Two-electron density-matrix bounds for nitrogen trifluoride (NF₃), (6e, 6o)

The model geometry is C3v, with these bond lengths in Å: each N–F 1.35. Angle: F1–N–F2 102°. H is the Coulomb Hamiltonian of 6 electrons in the 6 natural orbitals of a ¹A′ CASSCF/cc-pVDZ solution, with 14 inner orbitals (9 a′, 5 a″) kept full. This finite model is defined by its integrals in double precision, and its lower bounds say nothing about the continuum.

Orbitals (Cs labels; main atomic weights):
1 (a′): σ(N–F); F 2p 54%, N 2p 41%
2 (a′): σ(N–F1); F1 2p 45%, N 2p 31%
3 (a″): σ(N–F2, N–F3); F2/F3 2p 68%, N 2p 31%
4 (a′): σ*(N–F); F 2p 40%, N 2p 27%, N 2s 24%
5 (a′): σ*(N–F1); N 2p 57%, F1 2p 19%
6 (a″): σ*(N–F2, N–F3); N 2p 57%, F2/F3 2p 30%

The determinant Φ with occupations |222000⟩ lies at −352.5533 hartree. E is H's lowest singlet eigenvalue, in millihartree (mEh) from there, and −E will be called the correlation energy. How closely does each positivity condition bound E, and what does it forbid?

Energy bounds are rounded outwards (lower ones down, upper ones up). The gaps and percentages that follow come from the printed numbers, and are rounded down where marked ≥.

⟨H⟩ is linear in the one- and two-electron density matrices (the moments), so its minimum under conditions that every state obeys is a lower bound, here certified in interval arithmetic. The minimizing moments are called the optimum. With annihilators a, occupations n = a†a and their total N, ⟨B†B⟩ ≥ 0 for any linear combination B of monomials aa (D), a†a† (Q) or a†a (G). For aaa (T1) or a†aa (T2), the three-electron terms cancel in ⟨B†B + BB†⟩ ≥ 0. The moments are spin-invariant, and obey the sum rules ⟨X(N − 6)⟩ = ⟨XS_z⟩ = 0 for X = 1 or a†a. So the 6 electrons form 6 singlet and 9 triplet pairs, as do the 6 holes. The 204 distinct moments fill blocks of these sizes.
operators | A′ | A″
D, Q, spin 0 | 13 | 8
D, Q, spin 1 | 7 | 8
G, spin 0 | 20 | 16
G, spin 1 | 20 | 16
T1, spin 1/2 | 36 | 34
T1, spin 3/2 | 8 | 12
T2, spin 1/2 | 112 | 104
T2, spin 3/2 | 44 | 46

H couples Φ by V = 199 mEh to a function with occupations |112110⟩ that lies Δ = 2058 above it, so those two alone reach about Δ/2 − √(V² + Δ²/4) = −19. Full CI (95 ¹A′ functions) gives a state Ψ with the leading weights |222000⟩ 0.939, |112110⟩ 0.010, |121101⟩ 0.010, |202020⟩ 0.0065, |220002⟩ 0.0065, |022200⟩ 0.0063 and occupations 1.959, 1.958, 1.958, 0.051, 0.037, 0.037. Ψ proves E ≤ −116.4644 and is numerically exact, so a lower bound's gap to that is its own slack. Among cheaper upper bounds, CISD (31 functions) gives −111.3, CISDT (64 functions) gives −112.1 and CISDTQ (89 functions) gives −116.364.

In the ladder, Pauli caps each spin orbital at one electron. An eigenvalue is the least value of a condition's mean square over B with coefficients of norm 1, and the last column has those below −10⁻⁵ of the next two conditions, at each optimum.
conditions | E ≥ | gap | gap over −E | seconds | eigenvalues
D | −1355 | 1238.5356 | 1063% | 0.02 | Q −1.1, G −2.3
D+Pauli | −1317 | 1200.5356 | 1031% | 0.02 | Q −0.97, G −1.5
DQ | −350 | 233.5356 | 201% | 0.02 | G −0.73, T1 −0.14
DG | −122.94 | 6.4756 | 5.6% | 0.03 | Q −0.030, T1 −0.019
DQG | −121.32 | 4.8556 | 4.2% | 0.05 | T1 −0.0052, T2 −0.0069
DQG+T1 | −117.679 | 1.2146 | 1.0% | 0.09 | T2 −0.00071
DQG+T2 | −116.6181 | 0.1537 | 0.13% | 0.3 | –
DQG+T1+T2 | −116.6170 | 0.1526 | 0.13% | 0.4 | –

D alone lets orbital 1 [σ(N–F)] hold 2.90 electrons, and Pauli closes 3.1% of the D gap.

The D+Pauli optimum violates Q, for example on orbitals 1 [σ(N–F)] and 2 [σ(N–F1)]. Take B₁ = a†₂↑a†₂↓ and B₂ = a†₁↑a†₂↓.
rounded mean of | Ψ | D+Pauli
B₁†B₁ = (1−n₂↑)(1−n₂↓) = 1 − n₂↑ − n₂↓ + n₂↑n₂↓ | 0.011 | 0.000
B₂†B₂ = (1−n₁↑)(1−n₂↓) = 1 − n₁↑ − n₂↓ + n₁↑n₂↓ | 0.006 | −0.117
B₁†B₂ = −(1 − n₂↓)a†₁↑a₂↑ | −0.004 | 0.470
The last column's −0.117 for B₂ is already impossible, and the cross term makes it worse. For B = B₁ − B₂, ⟨B†B⟩ = 0.000 − 0.117 − 2×0.470 = −1.057, against 0.025 in Ψ. In all, Q closes 81% of the D+Pauli gap. Imposing this 2×2 block alone gives E ≥ −1241, or 7.9% of the gain from Q. All of Q on these 2 orbitals gives E ≥ −1095, or 23% of that gain.

The DQ optimum violates G, for example on orbitals 1 [σ(N–F)], 3 [σ(N–F2, N–F3)], 4 [σ*(N–F)] and 6 [σ*(N–F2, N–F3)]. Take B₁ = a†₆↑a₃↑, B₂ = a†₃↓a₆↓ and B₃ = a†₁↑a₄↑.
rounded mean of | Ψ | DQ
B₁†B₁ = n₃↑(1−n₆↑) = n₃↑ − n₃↑n₆↑ | 0.973 | 0.942
B₂†B₂ = (1−n₃↓)n₆↓ = n₆↓ − n₃↓n₆↓ | 0.013 | 0.058
B₃†B₃ = (1−n₁↑)n₄↑ = n₄↑ − n₁↑n₄↑ | 0.013 | 0.057
B₁†B₂ = a†₃↑a₆↑a†₃↓a₆↓ = a†₃↑a†₃↓a₆↓a₆↑ | −0.081 | −0.235
B₁†B₃ = a†₃↑a₆↑a†₁↑a₄↑ = a†₁↑a†₃↑a₆↑a₄↑ | −0.012 | −0.230
B₂†B₃ = a†₆↓a₃↓a†₁↑a₄↑ = −a†₁↑a†₆↓a₄↑a₃↓ | 0.003 | 0.000
For B = B₁ + 2B₂ + 2B₃, the last column gives ⟨B†B⟩ = 0.942 + 4×0.058 + 4×0.057 − 4×0.235 − 4×0.230 + 8×0.000 = −0.458, against 0.729 in Ψ. In all, G closes 98% of the DQ gap. Imposing this 3×3 block alone gives E ≥ −331, or 8.3% of the gain from G. All of G on these 4 orbitals gives E ≥ −269.4, or 35% of that gain.

The DG optimum violates Q, for example on orbitals 1 [σ(N–F)] and 4 [σ*(N–F)]. Take B₁ = a†₄↑a†₄↓ and B₂ = a†₁↑a†₁↓.
rounded mean of | Ψ | DG
B₁†B₁ = (1−n₄↑)(1−n₄↓) = 1 − n₄↑ − n₄↓ + n₄↑n₄↓ | 0.961 | 0.968
B₂†B₂ = (1−n₁↑)(1−n₁↓) = 1 − n₁↑ − n₁↓ + n₁↑n₁↓ | 0.008 | 0.007
B₁†B₂ = a₄↓a₄↑a†₁↑a†₁↓ = a†₁↑a†₁↓a₄↓a₄↑ | −0.080 | −0.109
In the last column the cross term's size exceeds the Cauchy–Schwarz limit √(0.968×0.007) = 0.082. For B = B₁ + 7B₂, ⟨B†B⟩ = 0.968 + 49×0.007 − 14×0.109 = −0.215, against 0.233 in Ψ. In all, Q closes 25% of the DG gap. Imposing this 2×2 block alone gives E ≥ −122.85, or 5.6% of the gain from Q. All of Q on these 2 orbitals gives E ≥ −122.82, or 7.4% of that gain.

The DQG optimum violates T1, for example on orbitals 1 [σ(N–F)], 2 [σ(N–F1)], 3 [σ(N–F2, N–F3)], 4 [σ*(N–F)] and 6 [σ*(N–F2, N–F3)]. Take B₁ = a₆↓a₃↑a₂↑ and B₂ = a₄↓a₂↑a₁↑ (braces are anticommutators).
rounded mean of | Ψ | DQG
{B₁†, B₁} = n₂↑n₃↑n₆↓ + (1−n₂↑)(1−n₃↑)(1−n₆↓) = 1 − n₂↑ − n₃↑ − n₆↓ + n₂↑n₃↑ + n₂↑n₆↓ + n₃↑n₆↓ | 0.0050 | 0.0054
{B₂†, B₂} = n₁↑n₂↑n₄↓ + (1−n₁↑)(1−n₂↑)(1−n₄↓) | 0.0075 | 0.0022
{B₁†, B₂} = −[n₂↑ + (1−n₂↑)]a†₃↑a†₆↓a₄↓a₁↑ = −a†₃↑a†₆↓a₄↓a₁↑ | 0.0053 | 0.0045
In the last column the cross term's size exceeds the Cauchy–Schwarz limit √(0.0054×0.0022) = 0.0034. For B = B₁ − B₂, ⟨B†B + BB†⟩ = 0.0054 + 0.0022 − 2×0.0045 = −0.0014, against 0.0019 in Ψ. In all, T1 closes 75% of the DQG gap. Imposing this 2×2 block alone gives E ≥ −121.30, or 0.5% of the gain from T1. All of T1 on these 5 orbitals gives E ≥ −120.49, or 23% of that gain.

The DQG optimum violates T2, for example on orbitals 1 [σ(N–F)], 3 [σ(N–F2, N–F3)], 4 [σ*(N–F)], 5 [σ*(N–F1)] and 6 [σ*(N–F2, N–F3)]. Take B₁ = a†₄↓a₅↑a₁↑, B₂ = a†₅↓a₆↑a₃↑ and B₃ = a†₅↓a₄↑a₁↑, with {B₁†, B₂} = 0.
rounded mean of | Ψ | DQG
{B₁†, B₁} = n₁↑(1−n₄↓)n₅↑ + (1−n₁↑)n₄↓(1−n₅↑) = n₄↓ − n₁↑n₄↓ + n₁↑n₅↑ − n₄↓n₅↑ | 0.0183 | 0.0241
{B₂†, B₂} = n₃↑(1−n₅↓)n₆↑ + (1−n₃↑)n₅↓(1−n₆↑) | 0.0057 | 0.0066
{B₃†, B₃} = n₁↑n₄↑(1−n₅↓) + (1−n₁↑)(1−n₄↑)n₅↓ | 0.0098 | 0.0040
{B₁†, B₃} = −[n₁↑ + (1−n₁↑)]a†₅↑a†₅↓a₄↓a₄↑ = −a†₅↑a†₅↓a₄↓a₄↑ | −0.0071 | −0.0097
{B₂†, B₃} = [(1−n₅↓) + n₅↓]a†₃↑a†₆↑a₄↑a₁↑ = a†₃↑a†₆↑a₄↑a₁↑ | −0.0044 | −0.0039
For B = B₁ + B₂ + 2B₃, the last column gives ⟨B†B + BB†⟩ = 0.0241 + 0.0066 + 4×0.0040 − 4×0.0097 − 4×0.0039 = −0.0077, against 0.0172 in Ψ. In all, T2 closes 97% of the DQG gap. Imposing this 3×3 block alone gives E ≥ −121.22, or 2.1% of the gain from T2. All of T2 on these 5 orbitals gives E ≥ −119.19, or 45% of that gain.

The DQG+T1 optimum violates T2, for example on orbitals 1 [σ(N–F)], 2 [σ(N–F1)], 3 [σ(N–F2, N–F3)], 4 [σ*(N–F)], 5 [σ*(N–F1)] and 6 [σ*(N–F2, N–F3)]. Take B₁ = a†₅↓a₄↑a₂↑, B₂ = a†₆↓a₄↑a₃↑, B₃ = a†₂↓a₂↑a₁↑ and B₄ = a†₃↓a₃↑a₁↑, with {B₁†, B₄} = {B₂†, B₃} = 0.
rounded mean of | Ψ | DQG+T1
{B₁†, B₁} = n₂↑n₄↑(1−n₅↓) + (1−n₂↑)(1−n₄↑)n₅↓ = n₅↓ + n₂↑n₄↑ − n₂↑n₅↓ − n₄↑n₅↓ | 0.022548 | 0.023468
{B₂†, B₂} = n₃↑n₄↑(1−n₆↓) + (1−n₃↑)(1−n₄↑)n₆↓ | 0.022548 | 0.023468
{B₃†, B₃} = n₁↑n₂↑(1−n₂↓) + (1−n₁↑)(1−n₂↑)n₂↓ | 0.004013 | 0.004056
{B₄†, B₄} = n₁↑n₃↑(1−n₃↓) + (1−n₁↑)(1−n₃↑)n₃↓ | 0.004013 | 0.004056
{B₁†, B₂} = −[n₄↑ + (1−n₄↑)]a†₂↑a†₆↓a₅↓a₃↑ = −a†₂↑a†₆↓a₅↓a₃↑ | −0.005089 | −0.005685
{B₁†, B₃} = −[n₂↑ + (1−n₂↑)]a†₂↓a†₄↑a₅↓a₁↑ = −a†₂↓a†₄↑a₅↓a₁↑ | −0.002932 | −0.003260
{B₂†, B₄} = −[n₃↑ + (1−n₃↑)]a†₃↓a†₄↑a₆↓a₁↑ = −a†₃↓a†₄↑a₆↓a₁↑ | 0.002932 | 0.003260
{B₃†, B₄} = [n₁↑ + (1−n₁↑)]a†₂↑a†₃↓a₃↑a₂↓ = a†₂↑a†₃↓a₃↑a₂↓ | −0.003469 | −0.003721
For B = B₁ − B₂ + 8B₃ + 8B₄, the last column gives ⟨B†B + BB†⟩ = 0.023468 + 0.023468 + 64×0.004056 + 64×0.004056 + 2×0.005685 − 16×0.003260 − 16×0.003260 − 128×0.003721 = −0.003134, against 0.031082 in Ψ. In all, T2 closes 87% of the DQG+T1 gap. Imposing this 4×4 block alone gains next to nothing.

The optima's moments, here and above, are uncertified. In this selection, n with no arrow counts both spins, and S is an orbital's spin.
rounded mean of | Ψ | DQG+T1+T2 | DQG+T1 | DQG | DQ
n₁ | 1.959 | 1.959 | 1.958 | 1.954 | 1.887
n₂, n₃ | 1.958 | 1.958 | 1.957 | 1.957 | 1.885
n₄ | 0.051 | 0.051 | 0.052 | 0.047 | 0.113
n₅, n₆ | 0.037 | 0.037 | 0.038 | 0.042 | 0.115
a†₅↑a†₅↓a₂↓a₂↑ | −0.081 | −0.082 | −0.084 | −0.098 | −0.235
a†₄↑a†₄↓a₁↓a₁↑ | −0.080 | −0.081 | −0.082 | −0.102 | −0.231
a†₄↑a†₄↓a₂↓a₂↑ | −0.049 | −0.049 | −0.048 | −0.041 | −0.023
S₄·S₅ | −0.010 | −0.010 | −0.010 | −0.008 | 0.001
S₁·S₂ | −0.009 | −0.009 | −0.009 | −0.006 | 0.002

So −116.6170 ≤ E ≤ −116.4644. CISD provably holds at least 111.3/121.32 ≥ 91.7% of the correlation energy by DQG, and 111.3/116.6170 ≥ 95.4% by DQG+T1+T2.